A Delsarte–Yudin test of the axes through a Reed–Solomon code of length 5 and dimension 4 over GF(4) as a ground state of 1/r on ℝP¹⁴

N = 256 undirected axes in ℝ¹⁵ act as classical particles. Two at an angle θ have the distance r = sin θ. The energy E sums 1/r over all 32640 pairs, and E₀ is its minimum. The candidate is the axes through the values of all polynomials of degree below 4 over GF(4) at 4 fixed points, followed by the coefficient of degree 3, with each symbol replaced by a vertex of a regular tetrahedron centred at 0 and the whole vector normalized.

Bounds are rounded outwards (lower ones down, upper ones up). Unlike other decimals, differences from a bound (also as percentages) use its printed value, and shares of the slack are rounded so that they add up.

Words that differ in w places have the inner product 1 − (4/15)w. Any 4 symbols determine a word, so inclusion–exclusion counts its partners as 30 at w = 2, 60 at w = 3, 105 at w = 4, 60 at w = 5. For axes these inner products are squared.

With t = cos²θ, a pair has f(t) = 1/(1 − t)^(1/2). The zonal polynomials of ℝP¹⁴ are P₁ = (15t − 1)/14, P₂ = (323t² − 102t + 3)/224, P₃ = (3059t³ − 1995t² + 285t − 5)/1344, … Decimals are calculated from unrounded values, and then rounded.
t | partners n | f | P₁ | P₂ | P₃
1/225 | 105 | 1.0022297 | −1/15 | 577/50625 | −0.0028069
1/25 | 60 | 1.0206207 | −1/35 | −11/4375 | 277/109375
1/9 | 60 | 1.0606602 | 1/21 | −11/567 | 71/15309
49/225 | 30 | 1.1306675 | 17/105 | −6161/354375 | −0.0044311
So E/N = ½ Σ n f = 132.0155. The candidate's structure factors S_k = 1 + Σ n P_k are S₁ = 0, S₂ = 1216/3375, S₃ = 1.0026, so it's a 1-design. Any configuration's S_k are sums of squares, and for h = Σ c_k P_k,
2E/N = 256c₀ − h(1) + Σ n (f − h) + Σ_(k≥1) c_k S_k.
A bound needs h ≤ f and c₁, c₂, … ≥ 0.

Interpolating f at its own 1/225, 1/225, 1/25, 1/25, 1/9, 1/9, 49/225, 49/225 gives Newton coefficients 1.0022297, 0.50335195, 0.39084938, 0.33824829, 0.32972259, 0.33169459, 0.38309306, 0.44991653, and h = 1.0391625 + 0.63027377 P₁ + 0.53956422 P₂ + 0.46706242 P₃ + 0.35231326 P₄ + 0.20026167 P₅ + 0.072591535 P₆ + 0.012311698 P₇. It proves E₀/N ≥ 131.3560, and misses the candidate by (c₂S₂ + c₃S₃ + c₄S₄ + c₅S₅ + c₆S₆ + c₇S₇)/2 ≈ 0.66.

In an ideal 2-design, the 255 partners would have Σt = 241/15, Σt² = 171/85. Radau quadrature puts them at 0 and the root of 4097t − 513, that is at 0, 0.1252, with weights 126.69, 128.31. Let h touch f nearby. The divided differences of f at 0, 1/7, 1/7 are
order 0: 1, 1.0801234, 1.0801234
order 1: 0.56086415, 0.63007201
order 2: 0.48445505
Newton's products expand as
t = 1/15 + (14/15) P₁
t(t − 1/7) = 4/1785 + (46/285) P₁ + (224/323) P₂
So h = 1.0384766 + 0.60166595 P₁ + 0.33596883 P₂. The slack f − h = t(t − 1/7)² f⁽³⁾(ξ)/6 is nonnegative, like every derivative of f. Hence E₀/N ≥ (256c₀ − h(1))/2 ≈ (256 × 1.0384766 − 1.976111)/2, and
131.9369 ≤ E₀/N ≤ 132.0155.

These bounds differ by 0.0786, which is 16% of the 0.479 saved over random positions. Of the slack, 2.3% comes from t = 1/225, 6.9% from t = 1/25, 1.9% from t = 1/9, 11.8% from t = 49/225 and 77.1% from S₂. The candidate is not a ground state: numerical descent reaches a verified E/N ≤ 131.9486, which is below the candidate's E/N by 0.0669, or 85% of the gap. So 131.9369 ≤ E₀/N ≤ 131.9486.

Lower degrees give 131.71 (degree 1, contacts at 0.063).